Ground-state bootstrap of an anharmonic well in a magnetic field

A spinless particle of unit mass and charge moves in ℝ², with ħ = 1, in a uniform field B = 2 across the plane. H = ½(p − A)² + V, with A = ½B(−y, x) and
  V = −0.5(x² + y²) + (x² + y²)² − 0.5x²y².
Bound the ground energy E₀ on both sides.

Bounds, including those on V and trial energies, are rounded outwards (lower ones down, upper ones up). Widths, growth factors and percentages come from the printed numbers, and keep two significant digits.

Expanded,
  H = 0.5p_x² + 0.5p_y² − xp_y + yp_x + x⁴ + 1.5x²y² + y⁴.
Means are averaged over the symmetries (x, y) → (−x, −y); y → −y with complex conjugation; (x, y) → (y, −x). The equations of motion are
  i[H, x] = p_x + y
  i[H, y] = p_y − x
  i[H, p_x] = p_y − 4x³ − 3xy²
  i[H, p_y] = −p_x − 3x²y − 4y³
and stationarity gives
  O = xp_x: ⟨p_x²⟩ + ⟨xp_y⟩ + ⟨yp_x⟩ − 4⟨x⁴⟩ − 3⟨x²y²⟩ = 0
  O = yp_y: ⟨p_y²⟩ − ⟨xp_y⟩ − ⟨yp_x⟩ − 3⟨x²y²⟩ − 4⟨y⁴⟩ = 0
No operator lowers the ground energy, so ⟨O†[H, O]⟩ ≥ 0:
  O = x − iy: −⟨xp_y⟩ + ⟨yp_x⟩ + ⟨x²⟩ + ⟨y²⟩ + 1 ≥ 0
  O = p_x + ip_y: −⟨p_x²⟩ − ⟨p_y²⟩ + 4⟨x³p_y⟩ − 3⟨x²yp_x⟩ + 3⟨xy²p_y⟩ − 4⟨y³p_x⟩ + 7.5⟨x²⟩ + 7.5⟨y²⟩ ≥ 0
  O = p_x − ip_y: ⟨p_x²⟩ + ⟨p_y²⟩ − 4⟨x³p_y⟩ + 3⟨x²yp_x⟩ − 3⟨xy²p_y⟩ + 4⟨y³p_x⟩ + 7.5⟨x²⟩ + 7.5⟨y²⟩ ≥ 0
  O = p_x − ix: −⟨p_x²⟩ + ⟨xp_y⟩ − ⟨yp_x⟩ − 4⟨x⁴⟩ − 3⟨x²y²⟩ + 6⟨x²⟩ + 1.5⟨y²⟩ + 0.5 ≥ 0
  O = p_y − iy: −⟨p_y²⟩ + ⟨xp_y⟩ − ⟨yp_x⟩ − 3⟨x²y²⟩ − 4⟨y⁴⟩ + 1.5⟨x²⟩ + 6⟨y²⟩ + 0.5 ≥ 0
Products of x and p are Weyl-ordered.

The lowest Landau level and V ≥ −0.072, which a sum of squares proves, give E₀ ≥ 0.928. With mixed moments, H equals 1.1 + Σ v†Gv, where the positive pivots of G's Gaussian elimination show that it is a sum of squares:
  v = (y², x², 1), G = [1, 0.75, −0.58; 0.75, 1, −0.58; −0.58, −0.58, 0.416], pivots ≈ 1.0, 0.44, 0.032
    v†Gv = x⁴ + 1.5x²y² + y⁴ − 1.16x² − 1.16y² + 0.416
  v = (p_y, ip_x, iy, x), G = [0.5, −0.329, −0.758, −0.5; −0.329, 0.5, 0.5, 0.758; −0.758, 0.5, 1.16, 0.761; −0.5, 0.758, 0.761, 1.16], pivots ≈ 0.50, 0.28, 0.011, 0.011
    v†Gv = 0.5p_x² + 0.5p_y² − xp_y + yp_x + 1.16x² + 1.16y² − 1.516
So E₀ ≥ 1.1.

By themselves, squares O†O with O above weight 2 add nothing, since their leading terms can't cancel. They count in the rows that impose both ⟨O†O⟩ ≥ 0 and ⟨O†[H, O]⟩ ≥ 0. The weights are 1 for x and y and 2 for each momentum. The table has the least and greatest ⟨H⟩ that the constraints allow, for all O up to a weight, from exactly checked semidefinite duals. The width between them is relative to E₀ − min V ≈ 1.52.

constraints | free moments | lower | upper | width | seconds
squares only | 5 | 1.13 | none | — | 0.01
both, weight 2 | 5 | 1.13 | 1.88 | 0.49 | 0.04
both, weight 3 | 10 | 1.4424 | 1.488 | 0.030 | 0.07
both, weight 4 | 16 | 1.445376 | 1.44574 | 2.4×10⁻⁴ | 0.1
both, weight 5 | 25 | 1.44539298 | 1.44539365 | 4.4×10⁻⁷ | 0.4

A trial state with 46 oscillator states a mode gives E₀ ≤ 1.44539302. With constraints left out at weight 4, each bound's distance from the opposite end of the best interval, [1.44539298, 1.44539302], grows by the factor in brackets:

restriction | lower | upper
momenta appear in no product | 1.423 (×1300) | 1.88 (×1300)
no product of two momenta | 1.44527 (×7.2) | 1.44604 (×1.9)
no O above weight 2 mixes variables | 1.4393 (×360) | 1.462 (×48)
⟨O†[H, O]⟩ ≥ 0 only to weight 3, stationarity kept | 1.4424 (×180) | 1.488 (×120)
⟨O†O⟩ only to weight 3 | 1.4438 (×94) | 1.457 (×33)

With ⟨H⟩ at most the trial state's energy, the constraints bound other means, beside uncertified values.

mean of | certified at weight 4 | an optimum with squares only
L = xp_y − yp_x | [0.000136, 0.000200] | 0 within 10⁻⁴
x² + y² | [0.52855, 0.52867] | 0.66
(x² + y²)² | [0.51463, 0.51471] | 0.43

The trial states (x + iy)ᵐ exp(−(x² + y²)/4v) have energies
  m = 0: 0.25/v + 7.5v² ≤ 1.469 at v = 0.26
  m = 1: 0.5/v − 1 + 22.5v² ≤ 2.362 at v = 0.22
At B = 0, weight 4 and a trial state put the ground energy in [1.166881, 1.166909], so the diamagnetic shift is in [0.2784839, 0.2785121]. Keeping the zero-field state adds B²⟨x² + y²⟩/8 ≈ 0.2940, which is 5.6% above the shift's upper bound. In other fields, at weight 4:

B | E₀ | ⟨xp_y − yp_x⟩
1 | [1.23934, 1.24022] | [−0.0001, 0.0005]
3 | [1.75686, 1.75700] | [0.0001, 0.0004]
4 | [2.141433, 2.141476] | [0.0002, 0.0004]